Two unequal rooms joined by three doors

The hard box 0 < x < 6, 0 < y < 6 has a thin hard wall at x = 4, open for 0 < y < 1, 2 < y < 3 and 4 < y < 5. Bound the lowest levels of the continuum −∇².

Bounds, including those on the lowest level's shift, are rounded outwards (lower ones down, upper ones up). Gaps, percentages and the shift come from the printed numbers.

Without the wall, the first levels are π²/18 = 0.5483 and 5π²/36 = 1.371. With the doors shut, the first is 13π²/144 = 0.891006. At energy E, the mode sin qy with q = mπ/6 has κ = √(q² − E), and with unit value at the wall and zero at both ends, its slope drops there by D = κ(coth 4κ + coth 2κ).

Weinstein's method lowers the levels by relaxing ψ = 0 on the wall to the single condition ∫gψ dy = 0. Take g = 5 on (1, 1.25), 4 on (1.25, 1.75), 11 on (1.75, 2), 12 on (3, 3.25), 6 on (3.25, 3.75), 10 on (3.75, 4), 7 on (5, 5.25) and 1 on (5.25, 6), so that G = ∫g sin qy dy = [5 cos(q) − cos(5q/4) + 7 cos(7q/4) − 11 cos(2q) + 12 cos(3q) − 6 cos(13q/4) + 4 cos(15q/4) − 10 cos(4q) + 7 cos(5q) − 6 cos(21q/4) − cos(6q)]/q. At E = 0.853:

m | κ | D | G | G²/D ≤
1 | 0.76082i | −7.676 | 13.429 | −23.49
2 | 0.4936 | 1.166 | 0.147 | 0.02
3 | 1.2706 | 2.557 | −0.248 | 0.03
4 | 1.880 | 3.762 | 2.439 | 1.59
5 | 2.450 | 4.900 | −0.011 | 0.01
6 | 3.003 | 6.006 | −9.240 | 14.22
7 | 3.547 | 7.094 | 0.145 | 0.01
8 | 4.0857 | 8.171 | 4.178 | 2.14
9 | 4.621 | 9.242 | −0.015 | 0.01
10 | 5.154 | 10.31 | 0.840 | 0.07

The later terms add at most 5.37, for a total of at most −0.02. A negative total means that the constraint removes the one level below E, so λ₁ ≥ 0.853. From above, let ψ solve −∇²ψ = Eψ in each room. Across the doors it is piecewise linear, with 0 at the ends and 1 at 0.5, 6 at 2.5 and 4 at 4.5. Its transform is F = [4 sin(q/2) − 2 sin(q) − 12 sin(2q) + 24 sin(5q/2) − 12 sin(3q) − 8 sin(4q) + 16 sin(9q/2) − 8 sin(5q)]/q². At E = 0.868:

m | κ | D | F | F²D ≤
1 | 0.77061i | −12.99 | 4.416 | −253.3
2 | 0.4781 | 1.143 | −0.244 | 0.1
3 | 1.265 | 2.546 | −0.336 | 0.3
4 | 1.876 | 3.754 | −1.974 | 14.7
5 | 2.4466 | 4.893 | −0.134 | 0.1
6 | 3.0003 | 6.001 | 4.458 | 119.3
7 | 3.545 | 7.090 | −0.116 | 0.1
8 | 4.084 | 8.168 | −1.481 | 18.0
9 | 4.6194 | 9.239 | −0.217 | 0.5
10 | 5.152 | 10.30 | −0.136 | 0.2

The later terms add at most 94.9, for a total of at most −5.1. This has the sign of ∫|∇ψ|² − Eψ², so λ₁ ≤ 0.868. With several functions of each kind the sums become matrices, whose negative eigenvalues count the levels. The first row below starts afresh, with a constant g on each piece of wall and a single hat function in each door, and later rows subdivide these, most finely near the wall's tips. Levels that the first row already fixes to within 0.05% are left out.

functions g, ψ | λ₁ | λ₂ | λ₃ | λ₅ | λ₁'s gap/shift | time
3, 3 | 0.845 to 0.868 | 1.648 to 1.689 | 2.23 to 2.47 | 2.77 to 3.05 | 68% | 0.2 s
11, 8 | 0.8532 to 0.8620 | 1.672 to 1.683 | 2.316 to 2.403 | 2.998 to 3.036 | 26% | 0.2 s
22, 19 | 0.8562 to 0.8584 | 1.676 to 1.679 | 2.345 to 2.368 | 3.015 to 3.025 | 6.5% | 0.2 s
49, 46 | 0.85717 to 0.85734 | 1.677 to 1.678 | 2.355 to 2.358 | 3.019 to 3.021 | 0.51% | 0.5 s

The shift of λ₁ from the shut room is 0.03366 to 0.03384, and the table divides by the first. That is 9.8% of what removing the wall would give, with 50% of it open.